Quantum free energy of scalar vibrations on the stacked checkerboard lattice with two types of bond at T = 1/8

The infinite stacked checkerboard lattice has sites A and B in each cell (r₁,r₂,r₃). With a bare letter meaning cell 0, the bonds of type 1 are the translates of A–B, A–B(1,0,0), A–B(0,−1,0) and A–B(1,−1,0); those of type 2 are the translates of A–A(1,0,0), A–A(0,0,1), B–B(0,1,0) and B–B(0,0,1). Each site has one displacement u, with mass 1 and a pinning energy (1/2)u². Bonds have energy ½κ(u − u′)², with κ = 3 on type 1 and 1 on type 2. With ħ and Boltzmann's constant 1, bound W, the excess of the quantum over the classical free energy per mode.

Bounds are rounded outwards (lower ones down, upper ones up), and the gaps between them come from the printed numbers.

W is the mean of g = T ln(sinh y/y), y = 4√x, over the eigenvalues x = ω² of D, the matrix of force constants. As a sum of T ln(1 + x/ν²) over Matsubara frequencies ν, g(x) has derivatives of alternating sign. The largest absolute row sum of D is 33, so x ≤ 33, and pinning gives x ≥ 1.

Summing the squares in a row of Dᵏ gives the diagonal of D²ᵏ.
D²: 17² + 4×3² + 4×1² = 329; D⁴: 329² + 4×96² + 2×34² + 2×18² + 2×16² + 4×9² + 8×6² + 8×3² + 4×2² + 4×1² = 149281.

For k = 0, 1, …, the moments mₖ = ⟨xᵏ⟩ begin 1, 17, 329, 6845, 149281, 3368677, 78061565, 1848358165. The means of (33 − x)xᵏ begin 16, 232, 4012, 76604, 1557596, 33104776. Those of (x − 1)xᵏ begin 16, 312, 6516, 142436, 3219396, 74692888, and with both factors 216, 3780, 72592, 1480992.

A Gauss, Radau or Lobatto rule replaces the spectrum by a few weighted nodes with the same moments up to order K, fixing none, one or both ends of x's range as nodes. The others are the roots of a polynomial that is orthogonal under the weight which vanishes at those ends. The rule integrates a Hermite interpolant of g, whose remainder has one sign, so rules with a node at 1 give lower bounds and the others upper bounds.
K = 1: Lobatto gives (1/2) g(1) + (1/2) g(33) ≈ 0.1200 + 1.1969, so W ≥ 1.316.
   Gauss gives g(17), so W ≤ 1.625.
K = 2: Radau gives (5/37) g(1) + (32/37) g(39/2) ≈ 0.032 + 1.524, so W ≥ 1.556.
   Radau gives (32/37) g(29/2) + (5/37) g(33) ≈ 1.2773 + 0.3235, so W ≤ 1.601.
K = 3: Lobatto gives (1/11) g(1) + (288/341) g(35/2) + (2/31) g(33) ≈ 0.022 + 1.396 + 0.154, so W ≥ 1.572.
   Gauss, from the roots of 10x² − 313x + 2031, gives 0.3956 g(9.183) + 0.6044 g(22.12) ≈ 0.442 + 1.147, so W ≤ 1.589.
K = 4: Radau, from the roots of 432x² − 15374x + 123861, gives 0.04252 g(1) + 0.48605 g(12.325) + 0.47143 g(23.263) ≈ 0.0102 + 0.6505 + 0.9216, so W ≥ 1.5823.
   Radau, from the roots of 648x² − 18430x + 104749, gives 0.30415 g(7.851) + 0.67295 g(20.59) + 0.022900 g(33) ≈ 0.3079 + 1.2247 + 0.0548, so W ≤ 1.5874.
K = 5: Lobatto, from the roots of 86967x² − 2843532x + 20534456, gives 0.03122 g(1) + 0.3947 g(10.77) + 0.5623 g(21.93) + 0.01175 g(33) ≈ 0.0075 + 0.4864 + 1.0619 + 0.0281, so W ≥ 1.5839.
   Gauss, from the roots of 4631x³ − 216003x² + 2950044x − 10784956, gives 0.17514 g(5.8414) + 0.51410 g(16.217) + 0.310755 g(24.5847) ≈ 0.14680 + 0.81200 + 0.62744, so W ≤ 1.5863.
K = 6: Radau, from the roots of 2011571x³ − 103649727x² + 1631041082x − 7501457713, gives 0.01763 g(1) + 0.24401 g(8.1623) + 0.509123 g(18.0432) + 0.229234 g(25.3213) ≈ 0.00423 + 0.25312 + 0.85692 + 0.47087, so W ≥ 1.58514.
   Radau, from the roots of 4440869x³ − 192398241x² + 2409800246x − 7960015191, gives 0.140602 g(5.20922) + 0.4476729 g(14.68705) + 0.406857 g(23.4282) + 0.0048683 g(33) ≈ 0.109403 + 0.666280 + 0.798694 + 0.011654, so W ≤ 1.58604.

Gaps are relative to the last row's midpoint, W ≈ 1.59, and some odd K are skipped.
K | W ≥ | W ≤ | gap/W
6 | 1.58514 | 1.58604 | 0.057%
7 | 1.58537 | 1.58584 | 0.030%
8 | 1.58559 | 1.58580 | 0.013%
10 | 1.585681 | 1.585735 | 0.0034%
12 | 1.585703 | 1.585720 | 0.0011%
14 | 1.5857100 | 1.5857147 | 0.00030%
16 | 1.5857118 | 1.5857134 | 0.00010%
These rules and 16 exact moments took 0.1 s. The Wigner–Kirkwood series begins 17/3 − 2632/45 + 700928/567 − 152863744/4725 ≈ −31169, with growing terms. At K = 8, knowing only x ≤ 66 gives W ≤ 1.58582, and having no ceiling W ≤ 1.58584, which multiply the gap by 1.1 and 1.2. A floor of 0 in place of 1 gives W ≥ 1.58539, which multiplies it by 2.0.

Doubling the mass of every B changes the moments to 1, 51/4, 1609/8, 56421/16, 2083277/32, …, and K = 16 then gives 1.3131501 ≤ W′ ≤ 1.3131521. The reduced isotopic partition-function ratio r per B has ln r = 2(W − W′)/T, so 4.360955 ≤ ln r ≤ 4.361013, where Bigeleisen and Mayer's first-order formula gives 22.7.